Order of two Bloch levels at Z in an orthorhombic lattice with space group Pccn

A particle in the infinite continuum has H = −∇² + V, with

V = 0.3 C₁ − 0.3 C₂ + 0.3 C₃
C₁ = sin x sin y
C₂ = cos x cos y cos z
C₃ = cos x sin 2y sin z

The coordinates are the phases bᵢ·r of the cell's reciprocal basis, so ∇² = ∂x² + 0.75∂y² + 1.25∂z², with energies in units of ħ²b₁²/2m. Reciprocal vectors G = (h, j, l) have integer entries, and |G|² = h² + 0.75j² + 1.25l².

At Bloch vector k = (0, 0, 1/2), sector A is even under (x, y, z) → (−x, −y, −z), and odd under (x + π, y + π, −z). Sector B is even under (−x + π, −y + π, z) and (x + π, y + π, −z). Bound their lowest levels, E_A and E_B, and Δ = E_B − E_A.

Bounds are rounded outwards (lower ones down, upper ones up), and each term in a sum's upper bound is rounded up. Percentages, and bounds on Δ for this V, come from the printed numbers.

Term by term V ≥ −(0.3×1 + 0.3×1 + 0.3×1) = −0.9, and subdividing the cell proves V ≥ v = −0.425.

Sector A has symmetrized waves of kinetic energy 1.0625, 1.3125, 2.0625, …, of which 15 are needed.

function | kinetic energy t | mean square
f₁ = cos y cos(z/2) | 1.0625 | 1/4
f₂ = cos x cos(z/2) | 1.3125 | 1/4
f₃ = sin(x + y) sin(z/2) | 2.0625 | 1/4
f₄ = sin(x − y) sin(z/2) | 2.0625 | 1/4
f₅ = cos x cos(3z/2) | 3.8125 | 1/4
f₆ = cos(x + 2y) cos(z/2) | 4.3125 | 1/4
f₇ = cos(x − 2y) cos(z/2) | 4.3125 | 1/4
f₈ = sin(x + y) sin(3z/2) | 4.5625 | 1/4
f₉ = sin(x − y) sin(3z/2) | 4.5625 | 1/4
f₁₀ = cos(x + 2y) cos(3z/2) | 6.8125 | 1/4
f₁₁ = cos(x − 2y) cos(3z/2) | 6.8125 | 1/4
f₁₂ = sin(x + 3y) sin(z/2) | 8.0625 | 1/4
f₁₃ = sin(x − 3y) sin(z/2) | 8.0625 | 1/4
f₁₄ = sin(x + 3y) sin(3z/2) | 10.5625 | 1/4
f₁₅ = sin(x − 3y) sin(3z/2) | 10.5625 | 1/4

C₁f₁ = −(1/4) f₆ + (1/4) f₇
C₂f₁ = (1/4) f₂ + (1/4) f₅ + (1/8) f₆ + (1/8) f₇ + (1/8) f₁₀ + (1/8) f₁₁
C₃f₁ = (1/8) f₃ − (1/8) f₄ + (1/8) f₈ − (1/8) f₉ + (1/8) f₁₂ − (1/8) f₁₃ + (1/8) f₁₄ − (1/8) f₁₅
Vf₁ = −0.075 f₂ + 0.0375 f₃ − 0.0375 f₄ − 0.075 f₅ − 0.1125 f₆ + 0.0375 f₇ + 0.0375 f₈ − 0.0375 f₉ − 0.0375 f₁₀ − 0.0375 f₁₁ + 0.0375 f₁₂ − 0.0375 f₁₃ + 0.0375 f₁₄ − 0.0375 f₁₅

So f₁ has energy θ = 1.0625, and squared couplings (after normalization) w₂ = 0.075² = 0.005625, w₃ = 0.0375² = 9/6400, w₄ = 0.0375² = 9/6400, w₅ = 0.075² = 0.005625, w₆ = 0.1125² = 81/6400, w₇ = 0.0375² = 9/6400, w₈ = 0.0375² = 9/6400, w₉ = 0.0375² = 9/6400, w₁₀ = 0.0375² = 9/6400, w₁₁ = 0.0375² = 9/6400, w₁₂ = 0.0375² = 9/6400, w₁₃ = 0.0375² = 9/6400, w₁₄ = 0.0375² = 9/6400 and w₁₅ = 0.0375² = 9/6400. Orthogonal to f₁, H ≥ t + v ≥ 1.3125 − 0.425 = 0.8875. By the Schur complement, any E below 0.8875 with Σ w/(t + v − E) ≤ θ − E is a lower bound. At E = 0.85 the sum is 0.005625/0.0375 + 0.0028125/0.7875 + 0.005625/2.5375 + 0.0140625/3.0375 + 0.0028125/3.2875 + 0.0028125/5.5375 + 0.0028125/6.7875 + 0.0028125/9.2875 ≤ 0.150 + 0.004 + 0.003 + 0.005 + 0.001 + 0.001 + 0.001 + 0.001 = 0.166, and θ − E = 0.2125, so E_A ≥ 0.85. Temple's inequality gives nothing from f₁, since 0.8875, the bound on the sector's second level, doesn't exceed θ. V averages 0 in f₂, so f₁ + u f₂ has energy (1.0625 − 0.15 u + 1.3125 u²)/(1 + u²), and u = 0.28 gives E_A ≤ 1.05.

Sector B starts at t = 0.3125, 1.0625, 1.3125, …, of which nine are needed.

function | t | mean square
g₁ = cos(z/2) | 0.3125 | 1/2
g₂ = cos(x + y) cos(z/2) | 2.0625 | 1/4
g₃ = cos(x − y) cos(z/2) | 2.0625 | 1/4
g₄ = sin(x + 2y) sin(z/2) | 4.3125 | 1/4
g₅ = sin(x − 2y) sin(z/2) | 4.3125 | 1/4
g₆ = cos(x + y) cos(3z/2) | 4.5625 | 1/4
g₇ = cos(x − y) cos(3z/2) | 4.5625 | 1/4
g₈ = sin(x + 2y) sin(3z/2) | 6.8125 | 1/4
g₉ = sin(x − 2y) sin(3z/2) | 6.8125 | 1/4

C₁g₁ = −(1/2) g₂ + (1/2) g₃
C₂g₁ = (1/4) g₂ + (1/4) g₃ + (1/4) g₆ + (1/4) g₇
C₃g₁ = (1/4) g₄ − (1/4) g₅ + (1/4) g₈ − (1/4) g₉
Vg₁ = −0.225 g₂ + 0.075 g₃ + 0.075 g₄ − 0.075 g₅ − 0.075 g₆ − 0.075 g₇ + 0.075 g₈ − 0.075 g₉

Here θ = 0.3125, and w₂ = 0.225²/2 = 0.0253125, w₃ = 0.075²/2 = 0.0028125, w₄ = 0.075²/2 = 0.0028125, w₅ = 0.075²/2 = 0.0028125, w₆ = 0.075²/2 = 0.0028125, w₇ = 0.075²/2 = 0.0028125, w₈ = 0.075²/2 = 0.0028125 and w₉ = 0.075²/2 = 0.0028125. E must stay below 1.0625 − 0.425 = 0.6375. At E = 0.287 the sum is 0.028125/1.3505 + 0.005625/3.6005 + 0.005625/3.8505 + 0.005625/6.1005 ≤ 0.0209 + 0.0016 + 0.0015 + 0.0010 = 0.0250, and θ − E = 0.0255, so E_B ≥ 0.287. Temple's inequality, with variance Σw = 0.045, gives 0.3125 − 0.045/0.325 ≥ 0.174. V averages 0 in g₂, so g₁ + u g₂ has energy (0.3125 − 0.225 u + 1.03125 u²)/(1 + 0.5 u²), and u = 0.13 gives E_B ≤ 0.299.

So far −0.763 ≤ Δ ≤ −0.551, which already puts B lower. Now let P project on a sector's n functions of least kinetic energy, listed above or not. Ritz's upper bound ignores the rest. Schur's lower bound keeps the couplings to them, but lowers V to −0.425 among them. Aronszajn's lowers W = V + 0.425 ≥ 0 to WP(PWP)⁻¹PW, and also bounds the second level, which Temple's inequality needs.

sector | n | Ritz (upper) | Schur | Aronszajn | Temple | (upper − best lower)/splitting | time
A | 1 | 1.07 | 0.85 | 0.87 | −1.50 | 27% | 4 ms
A | 4 | 1.0392 | 1.0295 | 1.0298 | 0.9271 | 1.3% | 4 ms
A | 10 | 1.0331 | 1.0305 | 1.0305 | 0.9894 | 0.35% | 5 ms
A | 23 | 1.03145 | 1.03073 | 1.03074 | 1.01242 | 0.096% | 7 ms
A | 51 | 1.0307744 | 1.0307723 | 1.0307723 | 1.0306792 | 0.00028% | 12 ms
B | 1 | 0.313 | 0.287 | 0.289 | 0.174 | 3.3% | 4 ms
B | 3 | 0.313 | 0.287 | 0.289 | 0.245 | 3.3% | 4 ms
B | 7 | 0.2966 | 0.2926 | 0.2926 | 0.2719 | 0.54% | 4 ms
B | 16 | 0.29386 | 0.29291 | 0.29291 | 0.28548 | 0.13% | 6 ms
B | 36 | 0.2929759 | 0.2929712 | 0.2929712 | 0.2928965 | 0.00064% | 8 ms

Hence −0.7378032 ≤ Δ ≤ −0.7377964, and B is lower. Among all the levels at this k (uncertified), E_A is shared by bands 5 and 6 and E_B is shared by bands 1 and 2.

First-order perturbation theory gives Δ = −0.75. Second order gives 1.0625 − 0.005625/0.25 − 0.0028125/1 − 0.005625/2.75 − 0.0140625/3.25 − 0.0028125/3.5 − 0.0028125/5.75 − 0.0028125/7 − 0.0028125/9.5 ≈ 1.028825 for A, which is provably too low, by about 0.26% of |Δ|. For B it gives 0.3125 − 0.028125/1.75 − 0.005625/4 − 0.005625/4.25 − 0.005625/6.5 ≈ 0.292833, which is provably too low, by about 0.019% of |Δ|.

With λV in place of V, the two unrounded second-order sums predict Δ ≈ −0.75 + 0.01401 λ².

λ | predicted | certified Δ
−1 | −0.736 | [−0.738, −0.737]
0.25 | −0.749 | [−0.750, −0.749]
0.5 | −0.746 | [−0.747, −0.746]
1 | −0.736 | [−0.738, −0.737]
2 | −0.694 | [−0.715, −0.714]
4 | −0.526 | [−0.681, −0.680]